Is there a gap in a qutrit chain with the moves 11 ↔ 21 and 12 ↔ 20?

Each site of an infinite chain has the states |0⟩, |1⟩, |2⟩, and H = Σhᵢ, where hᵢ acts on 2 consecutive sites as 2P₁ + 2P₂ + P₃, with orthogonal projectors on
P₁: |11⟩ − |21⟩
P₂: 2|12⟩ − |20⟩
P₃: |10⟩
Bound Δ, the infimum of the positive spectrum over all finite defects and domain walls between zero-energy states.

All bounds are rounded outwards (lower ones down, upper ones up).

Up to period 3, the repeating patterns on which no term acts are 0 and 2.

Upper bounds. H maps a finite defect in such patterns only to other shapes and positions of it, and any positive level among these is at least Δ. A search of hundreds of defects for low levels gave these examples:
- …000 1 222… and …000 20 222… form a closed class, which stays in place. On it 5H = [[8,−4], [−4,2]]. Here there is 1 zero mode, and the next level is 2.
- …000 11 222…, …000 21 222…, …000 120 222…, …000 220 222… and …000 200 222… form a closed class, which stays in place. On it 5H = [[13,−5,−4,0,0], [−5,13,0,−4,0], [−4,0,10,0,−4], [0,−4,0,2,0], [0,0,−4,0,2]]. Here there is 1 zero mode, and the next level is at most 0.1155, a root of 125x⁴ − 1000x³ + 2520x² − 2080x + 208.
- …000 1111 222… belongs to a closed class of 34 shapes, which stays in place. Here there is 1 zero mode, and the next level is at most 0.009262.
- …000 120020 222… reaches 89 shapes. Keeping 3, 10, 40, 89 of them, always adding the narrowest neighbour (widths up to 6, 6, 6, 6), and minimizing ⟨H²⟩/⟨H⟩, which ignores zero modes, gives Δ ≤ 2.11, 2.02, 0.121, 0.00512.

On 3 sites, h₁+h₂ splits the strings on which it acts into connected classes:
010 (and 3 more with this spectrum): 1
011 021 (and 2 more with this spectrum): [[1,−1], [−1,1]], eigenvalues 0, 2
110 210: [[2,−1], [−1,2]], eigenvalues 1, 3
111 121 201 211 221: [[10,−5,0,−5,0], [−5,13,−4,0,0], [0,−4,2,0,0], [−5,0,0,10,−5], [0,0,0,−5,5]]/5, characteristic polynomial x(5x⁴ − 40x³ + 102x² − 88x + 16), eigenvalues 0, 0.245, 1.28, 2.72, 3.76
112 120 200 212 220: [[13,−4,0,−5,0], [−4,10,−4,0,0], [0,−4,2,0,0], [−5,0,0,13,−4], [0,0,0,−4,2]]/5, characteristic polynomial x(125x⁴ − 1000x³ + 2520x² − 2080x + 208), eigenvalues 0, 0.115, 1.46, 2.54, 3.88

Lower bounds. Let εₘ be the least nonzero level of m consecutive terms with open ends. Terms more than 1 apart commute, so their products are ≥ 0, and ‖h‖ ≤ 2. Squaring the block and adding its translates, as Knabe did, then gives Δ ≥ (mεₘ − 2)/(m − 1), which no length below makes positive. A semidefinite program also looks for a γ for which H² − γH splits into positive m-term pieces and positive distant products, so Δ ≥ γ.
m | largest matrix | εₘ ≥ | in the class of | unknowns in the program | γ | seconds
2 | 5 | 0.1154 | 112 | 3 | fails (≈ −1.6) | 0.03
3 | 13 | 0.0261 | 1112 | 30 | fails (≈ −0.39) | 0.06
4 | 34 | 0.00926 | 11112 | 232 | fails (≈ −0.085) | 0.2
5 | 89 | 0.00511 | 111112 | 1665 | fails (≈ −0.016) | 2
6 | 233 | 0.00329 | 1111112 | – | not run | 0.3

So Δ ≤ 0.00512, and none of these lower bounds is positive.